Consistent marginals for a spin-½ chain with XZX, XX and Z terms

Each site n ∈ ℤ has a spin ½, with Pauli matrices Xₙ, Yₙ, Zₙ, and

H = Σₙ [−XₙZₙ₊₁Xₙ₊₂ − 0.25 XₙXₙ₊₁ − 0.5 Zₙ].

Bound the ground-state energy per site, e, by requiring a cluster's density matrix to look translation invariant.

Gaps and percentages come from the printed, rounded numbers, unless stated otherwise.

On sites 1…5, sharing each term equally among its copies gives

K = −(1/3) (X₁Z₂X₃ + X₂Z₃X₄ + X₃Z₄X₅) − (1/16) (X₁X₂ + X₂X₃ + X₃X₄ + X₄X₅) − (1/10) (Z₁ + Z₂ + Z₃ + Z₄ + Z₅),

whose translates add up to H. The sectors of K begin at −1.12863 for even parity of the number of steps down from all spins up and −1.117 for odd. So e ≥ −1.1287 (bounds are verified and rounded outwards). Averaged over translations, the true state has the same reduced density matrix (marginal) on sites 1…4 and on 2…5, and minimizing ⟨K⟩ under that condition raises the bound to −1.1044. To see what matters, each row below requires one more operator to have the same mean on all its copies in the cluster. Each was picked for its gain and simplicity, from up to 13 tried at that step.

operator | copies' means in the previous optimal density matrix | e ≥ | part of the full gain so far | lost if only this row is dropped (from unrounded values)
ZₙZₙ₊₂ | 0.35, 0.93, 0.35 | −1.1131 | 64% | 40%
Zₙ | 0.40, 0.38, 0.29, 0.38, 0.40 | −1.1094 | 79% | 28%
XₙXₙ₊₁ | 0.31, 0.18, 0.18, 0.31 | −1.1046 | 99% | 20%

The multipliers of these conditions add terms that cancel between translates. Rounded, they give the certificate

K′ = −0.33 X₁Z₂X₃ − 0.34 X₂Z₃X₄ − 0.33 X₃Z₄X₅ − 0.03 X₁X₂ − 0.095 X₂X₃ − 0.095 X₃X₄ − 0.03 X₄X₅ − 0.06 Z₁ − 0.09 Z₂ − 0.2 Z₃ − 0.09 Z₄ − 0.06 Z₅ − 0.01 Z₁Z₃ + 0.02 Z₂Z₄ − 0.01 Z₃Z₅.

The sectors of K′ begin at −1.10581 for even parity and −1.104 for odd. So e ≥ −1.1059. The last row's −1.1046 uses the multipliers before rounding, and the full −1.1044 uses all the conditions, in separate certificates.

On sites 1…6, equal shares give −1.1142, and equal marginals on 1…5 and on 2…6 give −1.1024.

operator | copies' means in the previous optimal density matrix | e ≥ | part of the full gain so far | lost if only this row is dropped (from unrounded values)
Zₙ | 0.39, 0.44, 0.30, 0.30, 0.44, 0.39 | −1.1065 | 65% | 74%
XₙXₙ₊₁ | 0.30, 0.19, 0.16, 0.19, 0.30 | −1.1028 | 97% | 26%
YₙYₙ₊₁ | 0.088, 0.119, 0.059, 0.119, 0.088 | −1.1024 | 100% | 3%

Rounded, the multipliers of these conditions give

K″ = −0.25 X₁Z₂X₃ − 0.25 X₂Z₃X₄ − 0.25 X₃Z₄X₅ − 0.25 X₄Z₅X₆ − 0.02 X₁X₂ − 0.07 X₂X₃ − 0.07 X₃X₄ − 0.07 X₄X₅ − 0.02 X₅X₆ − 0.05 Z₁ − 0.05 Z₂ − 0.15 Z₃ − 0.15 Z₄ − 0.05 Z₅ − 0.05 Z₆ + 0.01 Y₂Y₃ − 0.02 Y₃Y₄ + 0.01 Y₄Y₅.

The sectors of K″ begin at −1.10262 for even parity and −1.096 for odd. So e ≥ −1.1027. The last row's −1.1024 uses the multipliers before rounding, in a separate certificate.

Matrix-product states of bond dimension χ give e ≤ −1.082 (χ = 2), −1.0847 (χ = 4) and −1.0849 (χ = 8 to 32). The best product state found has −0.8465, so the correlation energy is about 0.2384. The table's three lower bounds impose no condition, equal means for the terms of H, and equal marginals. The gap from the third to −1.0849 is given relative to the correlation energy.

cluster | states | no condition | terms of H | marginals | gap | time
1, 2, 3 | 8 | −1.247 | −1.146 | −1.146 | 26% | 0.2 s
1…4 | 16 | −1.149 | −1.144 | −1.144 | 25% | 0.01 s
1…5 | 32 | −1.1287 | −1.108 | −1.1044 | 8.2% | 0.02 s
1…6 | 64 | −1.1142 | −1.1028 | −1.1024 | 7.3% | 0.03 s
1…7 | 128 | −1.109 | −1.0948 | −1.0933 | 3.5% | 0.4 s

Hence −1.0933 ≤ e ≤ −1.0849. The lower bound comes from the marginals on sites 1…7, by a separate certificate that is not printed. On sites 1…7, operators outside H close 15% of the gap left at −1.0948.

uncertified mean | optimum on 5 spins | on 7 | trial state
XₙZₙ₊₁Xₙ₊₂ | 0.878 | 0.885 | 0.904
XₙXₙ₊₁ | 0.214 | 0.203 | 0.173
Zₙ | 0.345 | 0.315 | 0.276
ZₙZₙ₊₂ | 0.300 | 0.200 | 0.116

The optimum has entropy 1.00 bits on sites 1…5 but 1.66 on 1…4, a drop that no translation-invariant state can have. On 1…7 the drop is 0.60 bits.

With coefficient g on O = Zₙ, equal marginals within sites 1…6 and freshly optimized trial states with χ ≤ 16 give:

g | e ≥ | e ≤ | product state | gap | ⟨O⟩ at the optimum | in the trial state
−0.25 | −1.0373 | −1.0336 | −0.6988 | 1.1% | 0.170 | 0.137
−0.5 | −1.1024 | −1.0849 | −0.8465 | 7.3% | 0.351 | 0.276
−0.75 | −1.212 | −1.174 | −1.010 | 23% | 0.519 | 0.461
−1 | −1.360 | −1.312 | −1.188 | 39% | 0.654 | 0.622
−1.5 | −1.734 | −1.688 | −1.581 | 43% | 0.823 | 0.858